Five pairs in 10 random-matrix levels, with repulsive pairing

A grain has 10 twofold levels at ε₁, …, ε₁₀ = 0, 0.9, 2.5, 2.8, 3.6, 5.8, 6.8, 7.6, 8.7, 9. With b_i† creating a pair in level i and n_i = b_i†b_i = 0 or 1, H = Σ 2ε_i n_i − Σ G_ij b_i†b_j, where G_ij = −1 for all i and j. Bound the lowest energy E of 10 electrons that are all paired (252 states).

Bounds are rounded outwards (lower ones down, upper ones up). Gaps come from the printed numbers.

The best single filling of five levels gives E ≤ 19.6 + 5 = 24.6. Second-order perturbation theory lowers that by 1²/4.4 + 1²/6 + 1²/6.4 + 1²/6.6 + … (25 terms) ≈ 2.510, to 22.090, which the bounds below show to be under E. ⟨H⟩ is linear in the positive matrix P_ij = ⟨b_i†b_j⟩ of trace 5, and a single pair's energies are ≥ 0.38, 2.33, 5.23, 6.26, …, so E ≥ 5·0.38 = 1.90. Yang's cap of 5·6/10 = 3 on P's eigenvalues gives E ≥ 3·0.38 + 2·2.33 ≥ 5.80.

Projected BCS gives E ≤ 23.2375 and diagonalization gives E ≤ 23.1867, a gain of 1.4133 on the single filling, and gaps are shares of that. Minimizing ⟨H⟩ under more and more conditions that every state obeys (⪰ 0 marks a Gram matrix) gives lower bounds:
(1) P ⪰ 0, ⟨n_i⟩ ≤ 1 and Σ⟨n_i⟩ = 5 (55 moments, 20 ms): E ≥ 19.5999, gap 254%. This optimum has |P(3,4)| = 0.40, above √((1 − ⟨n₃⟩)(1 − ⟨n₄⟩)) = √((1 − 1.00)(1 − 1.00)), which (2) forbids.
(2) Holes, ⟨b_i b_j†⟩ ⪰ 0 (55 moments, 30 ms): E ≥ 23.1647, gap 1.6%.
(3) Positive density matrices for all 45 sets of two levels (100 moments, 0.1 s): E ≥ 23.1647, no gain to these digits.
(4) ⟨n_i n_j⟩ ⪰ 0 and Σ_j ⟨n_i n_j⟩ = 5⟨n_i⟩ (100 moments, 0.1 s): E ≥ 23.1696, gap 1.2%.
(5) The 20 matrices ⟨m b_i†b_j + (1 − m) b_j b_i†⟩ ⪰ 0, with m = n_k or 1 − n_k and i, j ≠ k (100 moments, 0.2 s): E ≥ 23.1696, no gain to these digits.
(6) Both halves of (5) separately, with Σ_(k≠i,j) ⟨n_k b_i†b_j⟩ = 4 P_ij for i ≠ j (460 moments, 0.3 s): E ≥ 23.1769, gap 0.69%.
At (5), dropping (2) gives 23.0822, (3) gives 23.1647 and (4) gives 23.1647.

Some of the moments at some of these optima (uncertified), beside the trial states':
optimum | (1) | (2) | (4) | (6) | projected BCS | diagonalization
⟨n₁⟩ | 1.00 | 0.99 | 0.99 | 0.99 | 0.99 | 0.99
⟨n₂⟩ | 1.00 | 0.99 | 0.99 | 0.99 | 0.99 | 0.99
⟨n₃⟩ | 1.00 | 0.98 | 0.98 | 0.98 | 0.98 | 0.98
⟨n₄⟩ | 1.00 | 0.98 | 0.98 | 0.98 | 0.98 | 0.98
⟨n₅⟩ | 1.00 | 0.97 | 0.97 | 0.97 | 0.98 | 0.97
⟨n₆⟩ | 0.00 | 0.03 | 0.03 | 0.03 | 0.03 | 0.03
⟨n₇⟩ | 0.00 | 0.02 | 0.02 | 0.02 | 0.02 | 0.02
⟨n₈⟩ | 0.00 | 0.02 | 0.02 | 0.02 | 0.01 | 0.02
⟨n₉⟩ | 0.00 | 0.01 | 0.01 | 0.01 | 0.01 | 0.01
⟨n₁₀⟩ | 0.00 | 0.01 | 0.01 | 0.01 | 0.01 | 0.01
P(5,1) | −0.27 | 0.02 | 0.02 | 0.02 | 0.01 | 0.02
P(5,4) | −0.26 | 0.03 | 0.03 | 0.03 | 0.02 | 0.02
P(5,6) | 0.00 | −0.12 | −0.13 | −0.12 | −0.09 | −0.11
P(5,7) | 0.00 | −0.09 | −0.08 | −0.09 | −0.07 | −0.08
P(5,10) | 0.00 | −0.05 | −0.05 | −0.05 | −0.06 | −0.05
P's top eigenvalue | 1.42 | 1.14 | 1.14 | 1.14 | 1.12 | 1.13

So E is 23.1769 to 23.1867, with the lower bound from step (6), whose own certificate isn't printed. Other sectors are bounded by separate runs of step (6) and of the trial states. With levels 5 and 6 blocked by single electrons (energy 3.6 + 5.8) and four pairs in the rest, the total is 24.9149 to 24.9191. Breaking that pair changes the energy by 1.7282 to 1.7422, against 2.2 without interaction. With levels 4 and 6 blocked by single electrons (energy 2.8 + 5.8) and four pairs in the rest, the total is 25.6821 to 25.6870. Breaking that pair changes the energy by 2.4954 to 2.5101, against 3 without interaction.